How low can the lattice energy of rigid-ion AlI₃ be, over all crystal structures?

Ions are modelled as classical hard spheres with central point charges: Al³⁺ of radius 0.55 Å and I⁻ of radius 2.2 Å. Two ions that don't overlap have the energy Z_i Z_j/r, with r in Å, so the unit is e²/(4πε₀ Å), about 14.4 eV. The radii only define a model, which needn't reproduce a real compound. Bound E₀, the infimum of the Ewald energy per formula unit over all periodic arrangements with the composition AlI₃, at any density and with any cell.

Bounds are rounded outwards (lower ones down, upper ones up). Gaps and the bounds on M come from the printed energy bounds.

Onsager spreads each charge over its ion's surface. By Newton's theorem no pair energy changes, and the total with the self-energies Z²/(2R) is a nonnegative field energy. So E₀ ≥ −(9/0.55 + 3/2.2)/2 ≈ −(16.3636 + 1.3636)/2 ≥ −8.87. Shells of like sign may overlap, since that only lowers their repulsion. So the cations' shells can grow by δ if the anions' shrink by δ. The best δ solves 9/(0.55 + δ)² = 3/(2.2 − δ)², and δ = 1.19 gives E₀ ≥ −(9/1.74 + 3/1.01)/2 ≈ −(5.1724 + 2.9703)/2 ≥ −4.08.

The contact distances are Al–Al 1.1, Al–I 2.75, I–I 4.4, and the radius ratio is 0.25. Each structure type (or its antitype) below has its free parameters tuned within a range and is shrunk until ions touch. Only the nearest shells are listed.
type | I around Al | touching, to 0.5% | volume (Å³) | E, at most
ReO₃ | 6 at 3.11, 24 at 6.96 | I–I | 241 | −2.877
Y(OH)₃ (c/a = 0.75) | 3 at 3.21, 6 at 4.16 | I–I | 215 | −2.534
Na₃As (c/a = 1.6) | 2 at 3.59, 3 at 4.18 | I–I | 263 | −2.327
Li₃N (c/a = 0.9) | 2 at 3.43, 6 at 4.40 | I–I | 345 | −2.321
BiF₃ | 8 at 4.40, 6 at 5.08 | I–I | 262 | −2.177
AuCu₃ | 12 at 4.40, 24 at 7.62 | I–I | 241 | −2.174
The first is Pm-3m with a = 6.223, Al at (0, 0, 0), I at (1/2, 0, 0).
The ReO₃ type lies 1.203 above the better smearing bound. No shells overlap in it, so all of that is field energy.

More generally, replace each pair energy by a smooth h_ij(r) that is no larger beyond contact. If the matrix of Fourier transforms ĥ_ij(k) is positive semidefinite, the sum of h over all pairs and self-pairs is a sum of squares over k, so E₀ ≥ −[h_AlAl(0) + 3h_II(0)]/2. A semidefinite program takes h_ij as a Gaussian-smoothed pair energy plus a polynomial in r² times a Gaussian, and interval arithmetic verifies it. Its dual is the relaxed optimum, a set of neighbour shells (uncertified, and counted only above 0.02 neighbours) that no crystal need have. Gaps are relative to the best lattice energy found.
method | I touching Al | h_AlAl(0), h_II(0) | lower bound | gap | seconds (per Gaussian width)
ionic radii | – | 16.364, 0.455 | −8.87 | 208% | –
shifted radii | – | 5.172, 0.990 | −4.08 | 42% | –
degree 3 | 5.81 | 3.660, 0.959 | −3.269 | 14% | 0.5
degree 7 | 5.22 | 3.567, 0.919 | −3.162 | 9.9% | 0.9
degree 15 | 5.17 | 3.556, 0.918 | −3.155 | 9.7% | 1.8
degree 23 | 5.17 | 3.555, 0.918 | −3.155 | 9.7% | 2.7
So −3.155 ≤ E₀ ≤ −2.877.

nearest shells | relaxed optimum | ReO₃ type
Al around Al | 4.73 at 5.84, 11.2 at 7.36 | 6 at 6.22, 12 at 8.80
I around Al | 5.17 at 2.75, 26.2 at 6.28 | 6 at 3.11, 24 at 6.96
I around I | 11.6 at 4.40, 17.7 at 6.94 | 8 at 4.40, 6 at 6.22
Without the hard cores between like charges, the bound falls to −3.662, and the optimum has I–I pairs at 2.69.

Write E = −3M/2.75, so that M is an effective Madelung constant at the contact distance. The ReO₃ type has M ≥ 2.637, and no arrangement of these ions has M > 2.893. Its unlike ions are held 3.1113 apart, and referred to that distance its unrounded energy gives the usual Madelung constant 2.9847.